SU(2) electrons at fillings 1/3, 2/3 and 11/10 of bilayer graphene's N = 2 Landau level, with Yukawa repulsion

Electrons with two degenerate flavours on the infinite plane are confined to bilayer graphene's N = 2 Landau level, with ν particles per flux quantum. Lengths are in magnetic lengths ℓ, and energies in e²/ℓ. The pair potential is v(r) = exp(−0.8r)/r, with transform v̂(k) = 2π/√(k² + 0.64). The level's form factor is F = 1 − (1/2)x + (1/16)x², with x = k². We bound ε, the least interaction energy per particle less the uniform mean field, over all flavour states, in this projected model.

Bounds are rounded outwards: lower ones and their terms down, and upper ones (the trial states' energies) up. Gaps and percentages come from the printed numbers.

The guiding centres Rⱼ have a structure factor s = ⟨|Σⱼ exp(ik·Rⱼ)|²⟩/N ≥ 0, averaged over angles and without the mean density's peak. Write x = k² and [f] = ∫s f exp(−x/2) dx. A particle has on average aₘ = 2ν − 2(−1)ᵐ + [Lₘ] ≥ 0 partners of relative angular momentum m, with Laguerre's Lₘ(x). Swapping a pair's flavours gives −(−1)ᵐ, so the SU(2) generators' structure factor, also nonnegative, has moments [Lₘ]′ = 3 − (3/2)aₘ for even m and −3 + (1/2)aₘ for odd m. Pairs of holes can't be negative in number either, so aₘ ≥ 12 − 12/ν for odd m and 4 − 4/ν for even m. With U = (1 − (1/2)x + (1/16)x²)² v̂/(4π), ε = ε₀ + [U]/2, where ε₀ = −½∫U exp(−x/2) dx = −0.17179, rounded down. Since s ≥ 0, any W ≤ U has [W] ≤ [U], and any Y ≥ 0 has [Y] ≥ 0. A certificate is a W whose moment the constraints bound from below. Interval arithmetic proves each inequality for all x > 0.

ν = 1/3.
W = 0.08825L₀ + 0.0459L₁ + 0.0298L₂ + 0.0115L₄ + 0.0009L₅ = 0.17635 − 0.156x + 0.1078x²/2 − 0.055x³/6 + 0.016x⁴/24 − 0.0009x⁵/120 ≤ U
Y = 0.0001L₀ ≥ 0

x | 0.5 | 1 | 2.4 | 2.6 | 4 | 7.7 | 9.4 | 15
U | 0.2745 | 0.1235 | 0.0073 | 0.0042 | 0 | 0.1268 | 0.5241 | 7.231
W | 0.1107 | 0.0657 | 0.0072 | 0.0036 | −0.0089 | 0.1265 | 0.5134 | 7.081
Y | 0.0001 | 0.0001 | 0.0001 | 0.0001 | 0.0001 | 0.0001 | 0.0001 | 0.0001

So [W] − [Y]′ = 0.1652 − 0.3527ν + 0.0884a₀ + 0.0459a₁ + 0.0298a₂ + 0.0115a₄ + 0.0009a₅, and ε ≥ −0.17179 + 0.02381 = −0.14798.

ν = 2/3.
W = −0.000015L₀ + 0.00167L₂ + 0.00142L₄ + 0.00168L₆ + 0.0005L₇ = 0.005255 − 0.0226x + 0.04589x²/2 − 0.05678x³/6 + 0.04412x⁴/24 − 0.02058x⁵/120 + 0.00518x⁶/720 − 0.0005x⁷/5040 ≤ U
Y = 0.00001L₀ ≥ 0

x | 0.5 | 1 | 2.3 | 3.2 | 5.2 | 6.4 | 10 | 15
U | 0.2745 | 0.1235 | 0.0095 | 0.0004 | 0.0017 | 0.0244 | 0.7760 | 7.231
W | −0.0014 | −0.0022 | 0.0010 | 0.0004 | 0.0017 | 0.0132 | 0.0461 | 0.7218
Y | 0.00001 | 0.00001 | 0.00001 | 0.00001 | 0.00001 | 0.00001 | 0.00001 | 0.00001

So [W] − [Y]′ = 0.00848 − 0.01051ν + 0.00167a₂ + 0.00142a₄ + 0.00168a₆ + 0.0005a₇, and ε ≥ −0.17179 + 0.00073 = −0.17106.

ν = 11/10. No short certificate was found that gains much.

Upper bounds come from Hartree–Fock states with full flavours and one partly filled. Uniform occupation f of a flavour gives its particles fε₀. Each crystal starts as named and is iterated towards self-consistency, which changes its pattern where marked.

State | ν = 1/3 | ν = 2/3 | ν = 11/10
uniform occupation | −0.0572 | −0.1145 | −0.1577
stripes | −0.1110 (period 4.2) | −0.1414 (period 4.2) | −0.1609 (period 5.7)
triangular Wigner crystal | −0.1250 | −0.1484 (of holes) | −0.1616
triangular crystal of 2-particle bubbles | −0.0999 | −0.1358 (of holes) | −0.1614 (relaxed to a honeycomb)
triangular crystal of 3-particle bubbles | −0.0706 | −0.1211 (of holes) | –
triangular crystal of 4-particle bubbles | −0.1159 (relaxed to another pattern) | −0.1438 (of holes, relaxed to another pattern) | –

Optimized lower bounds follow, first from the pair constraints up to a given m, and last with one group of them left out.

Constraints | ν = 1/3 | ν = 2/3 | ν = 11/10 | Time
s ≥ 0 alone | −0.1718 | −0.1718 | −0.1718 | –
m ≤ 1 | −0.1712 | −0.1718 | −0.1718 | 0.04 s
m ≤ 3 | −0.1608 | −0.1718 | −0.1718 | 0.08 s
m ≤ 5 | −0.1477 | −0.1718 | −0.1718 | 0.08 s
m ≤ 7 | −0.1477 | −0.1711 | −0.1718 | 0.1 s
m ≤ 11 | −0.1474 | −0.1711 | −0.1717 | 0.2 s
m ≤ 15 | −0.1469 | −0.1711 | −0.1717 | 0.2 s
m ≤ 19 | −0.1468 | −0.1711 | −0.1717 | 0.3 s
m ≤ 19 without aₘ ≥ 0 | −0.1718 | −0.1718 | −0.1717 | –
m ≤ 19 without the flavour channel | −0.1471 | −0.1711 | −0.1717 | –
m ≤ 19 without hole pairs | – | – | −0.1718 | –

With gaps relative to the best trial energy:
At ν = 1/3, −0.1468 ≤ ε ≤ −0.1250 (17%); at maximal polarization, the pair constraints of the one partly filled flavour give ε ≥ −0.1456.
At ν = 2/3, −0.17106 ≤ ε ≤ −0.1484 (15%); at maximal polarization, the pair constraints of the one partly filled flavour give ε ≥ −0.1587.
At ν = 11/10, −0.1717 ≤ ε ≤ −0.1616 (6.3%); at maximal polarization, the pair constraints of the one partly filled flavour give ε ≥ −0.1618.

The first amplitudes at the relaxations' optima are uncertified, and 0 means under 0.0005. They're left out for ν = 11/10.

m | 0 | 1 | 2 | 3 | 4 | 5 | 6 | 7
pseudopotential Vₘ | 0.235 | 0.145 | 0.0976 | 0.0453 | 0.0414 | 0.0199 | 0.0120 | 0.00784
ν = 1/3: aₘ with pair constraints | 0 | 0 | 0 | 1.29 | 0 | 0 | 4.12 | 1.52
in the best trial state | 0 | 0.28 | 0 | 1.40 | 0 | 2.08 | 0 | 1.52
ν = 2/3: aₘ with pair constraints | 0.16 | 1.10 | 0 | 4.69 | 0 | 2.54 | 0 | 0
in the best trial state | 0 | 2.14 | 0 | 2.70 | 0 | 3.04 | 0 | 2.76